A one-dimensional cluster ABC with contact forces

The real line holds one particle A of mass 5, one particle B of mass 3 and a fixed centre C. H = Σpᵢ²/2mᵢ + Σgᵢⱼδ(xᵢ − xⱼ) over three pairs (ħ = 1), where g(AB) = −4, g(AC) = −1 and g(BC) = −1. Is ABC stable, and where is the bottom E of its spectrum?

Decimal bounds, including those on the margin of stability, are rounded outwards (lower ones down, upper ones up). Percentages come from the printed bounds.

A pair of reduced mass μ has the cusp exp(−κ|x|), with κ = −μg: κ(AB) = 4 × 15/8 = 15/2, κ(AC) = 1 × 5 = 5 and κ(BC) = 1 × 3 = 3. So AB is bound at −½ × 15/2 × 4 = −15, AC is bound at −½ × 5 × 1 = −5/2 and BC is bound at −½ × 3 × 1 = −3/2.

Share each particle's kinetic energy equally among its attractive pairs (two for A, two for B), which then have reduced masses μ(AB) = 15/4, μ(AC) = 10 and μ(BC) = 6. That gives E ≥ −Σμg²/2 = −38.

Barta: E is at least the least Hψ/ψ of any positive ψ. The product ψ of the three cusps cancels every δ, and decays in each gap at the rate a = Σκ of the pairs spanning it. With vᵢ = −∂ᵢ ln ψ/mᵢ, the three orderings up to reflection have
ordering | a | v | Hψ/ψ = −Σ½mv² | probability
ABC | 25/2, 8 | −5/2, 3/2, 0 | −125/8 − 27/8 = −19 | 21/62
ACB | 25/2, 21/2 | −5/2, 0, 7/2 | −125/8 − 147/8 = −34 | 8/31
BAC | 21/2, 8 | −7/2, 1/2, 0 | −147/8 − 5/8 = −19 | 25/62
The least value, in ACB, proves E ≥ −34. The probabilities go as 1/Πa, and averaging gives E ≤ −709/31 ≤ −22.8709.

The v need not be a gradient. Squaring ∂ᵢ + mᵢvᵢ proves E ≥ −max Σ½mv² whenever the separation speeds of two neighbours, before and after their exchange, add up to at least −2g: 8 for AB, 2 for AC and 2 for BC. The centre C keeps v = 0. The optimum rounds to this, with v reversed and negated in mirror images.
ordering | v | Σ½mv²
ABC | −3, 0.93, 0 | 23.79735
ACB | −2.09, 0, 2.93 | 23.7976
BAC | −3.98, 0.09, 0 | 23.78085
In ACB, for instance, AC has 2.09 − 0.09 = 2 with CAB and CB has 2.93 − 0.93 = 2 with ABC. Hence E ≥ −23.7976.

For an upper bound, let the rate in a gap depend freely on the two groups that it separates: a = 12.8 for A–BC, 10.5 for B–AC and 10 for C–AB.
ordering | probability | v | Σ½mv² | contacts Σga
ABC | 0.3153 | −2.56, 14/15, 0 | 17.69 | −51.2 − 10 = −61.2
ACB | 0.3003 | −2.56, 0, 3.5 | 34.76 | −12.8 − 10.5 = −23.3
BAC | 0.3844 | −3.5, 0.1, 0 | 18.40 | −42 − 10 = −52
The unrounded entries give E ≤ −23.1933, and sums of 3, 8 and 24 such functions give −23.2787, −23.4384 and −23.4992 (0.70 s).

Against E ≤ −23.4992, relative gaps are 62% for shared kinetic energy, 45% for Barta and 1.2% for the unrounded v, whose bound is −23.7918 (9 ms). Uncertified, the optimum's multipliers (and the trial state) give probability 0.345 (0.363) to BAC, 0.380 (0.339) to ACB and 0.275 (0.298) to ABC, while ⟨δ⟩ is 8.24 (8.18) for AB, 7.94 (7.82) for AC and 6.70 (6.45) for BC.

Thresholds are −15 for C + AB, −5/2 for B + AC and −3/2 for A + BC. So ABC is stable, by at least 8.4992 and at most 8.7918, against C + AB.